Orientation of ⁶⁹Ga⁷⁹Br in 80 kV/cm

Treat ⁶⁹Ga⁷⁹Br as a rigid linear rotor with B = 2.441 GHz. A static field of 80 kV/cm acts on its dipole of 2.76 D (B3LYP/def2-TZVPPD). The coupling is 0.5034 GHz per D·kV/cm. In units of B, rounded, with constants dropped and nuclear spin ignored,

H = J² − 45.5 cos θ,

where θ is the angle between axis and field. The angular momentum J has projection M = 1 on the field. Bound the lowest energy E in this sector, and its ⟨cos θ⟩. All claims are about this model, not about experiment.

Bounds, including derived ones and the tabulated min U and max U, are rounded outwards (lower ones down, upper ones up). Slacks come from the printed numbers.

Put c = cos θ and write the state's θ dependence as (1 − c²)^(1/2)f(c). Then H takes f to −(1 − c²)f″ + 4cf′ + (2 − 45.5c)f. Dropping the derivatives gives E ≥ −43.50, from c = 1. The field-free state f = 1 has ⟨c⟩ = 0 and ⟨c²⟩ = 0.2, so E ≤ 2.00.

For f = exp(∫W dc) the local energy is

U = 2 − 45.5c + 4cW − (1 − c²)(W′ + W²),

and Barta's inequalities put E between its least and greatest values on [−1, 1]. The least is concave in W, so finding a good polynomial W is a convex problem.

W = 4.2 gives U = −15.64 − 28.7c + 17.64c², with minimum −27.314 at c = 0.81.

W = 5.1142 − 0.978c gives U ≈ −23.17704 − 15.03982c + 20.30856c² − 10.00338c³ + 0.95648c⁴, with minima −26.9552 at c = 0.7 and −26.9552 at c = 1.

W = 5.4485 − 1.7164c + 0.4166c² gives U ≈ −25.969752 − 5.835589c + 13.618433c² − 14.773906c³ + 7.312164c⁴ − 1.430104c⁵ + 0.173556c⁶, with minima −26.91582 at c = 0.55 and −26.91601 at c = 0.88.

In the table, Ritz's upper bound uses a polynomial f of one degree more than W. Degree 25 gives E ≤ −26.91201237, which is 28.9 below the field-free state's energy. Slack is the distance from min U up to that bound, relative to 28.9. The moments are those of the dual optimum, an uncertified distribution on the lowest points of U.

degree of W | min U | slack | max U | Ritz | ⟨c⟩ | ⟨c²⟩ | time
0 | −27.32 | 1.4% | 31 | −16 | 0.792 | 0.627 | 30 ms
1 | −26.956 | 0.15% | 24 | −23.5 | 0.790 | 0.643 | 60 ms
2 | −26.9161 | 0.014% | 18 | −26.05 | 0.790 | 0.645 | 80 ms
3 | −26.91273 | 0.0025% | 13 | −26.76 | 0.790 | 0.645 | 100 ms
5 | −26.912039 | 9.2×10⁻⁵% | 6 | −26.9107 | 0.790 | 0.645 | 200 ms
7 | −26.9120141 | 6.0×10⁻⁶% | 0 | −26.9120102 | 0.790 | 0.645 | 300 ms

The state of degree 25 has ⟨c⟩ = 0.790 and ⟨c²⟩ = 0.645. Altogether −26.9120141 ≤ E ≤ −26.91201237, or about −65.69 GHz for ⁶⁹Ga⁷⁹Br. Barta's lower bound is closer than Ritz's upper one in every row. The constant W = 45.5/4 would make U flat, and the bound exact, if the cos²θ coupling were W² ≈ 129 in place of 0.

E is concave in the coupling x = 45.5 of cos θ, with slope −⟨cos θ⟩. Lower bounds on either side (each from its own W), with the Ritz bound at x (rounded up), therefore enclose the slope. W of degree 0 gives E ≥ −5.2 at x = 15.5 and E ≥ −51.9 at 75.5, so (−5.2 + 26.9)/30 ≤ ⟨cos θ⟩ ≤ (−26.9 + 51.9)/30, or 0.72 ≤ ⟨cos θ⟩ ≤ 0.84. W of degree 1 gives E ≥ −19.19 at x = 35.5 and E ≥ −34.97 at 55.5, so (−19.19 + 26.91)/10 ≤ ⟨cos θ⟩ ≤ (−26.91 + 34.97)/10, or 0.772 ≤ ⟨cos θ⟩ ≤ 0.806. W of degree 7 gives E ≥ −26.8883007 at x = 45.47 and E ≥ −26.9357296 at 45.53, so (−26.8883007 + 26.9120123)/0.03 ≤ ⟨cos θ⟩ ≤ (−26.9120123 + 26.9357296)/0.03, or 0.79038 ≤ ⟨cos θ⟩ ≤ 0.79058. The mean dipole of ⁶⁹Ga⁷⁹Br along the field is between 2.18144 and 2.18201 D.

Gaps and ratios use the printed bounds unless stated. Intermediate decimals and uncertified values are each rounded from full precision. The final lower bound is the table's at degree 7.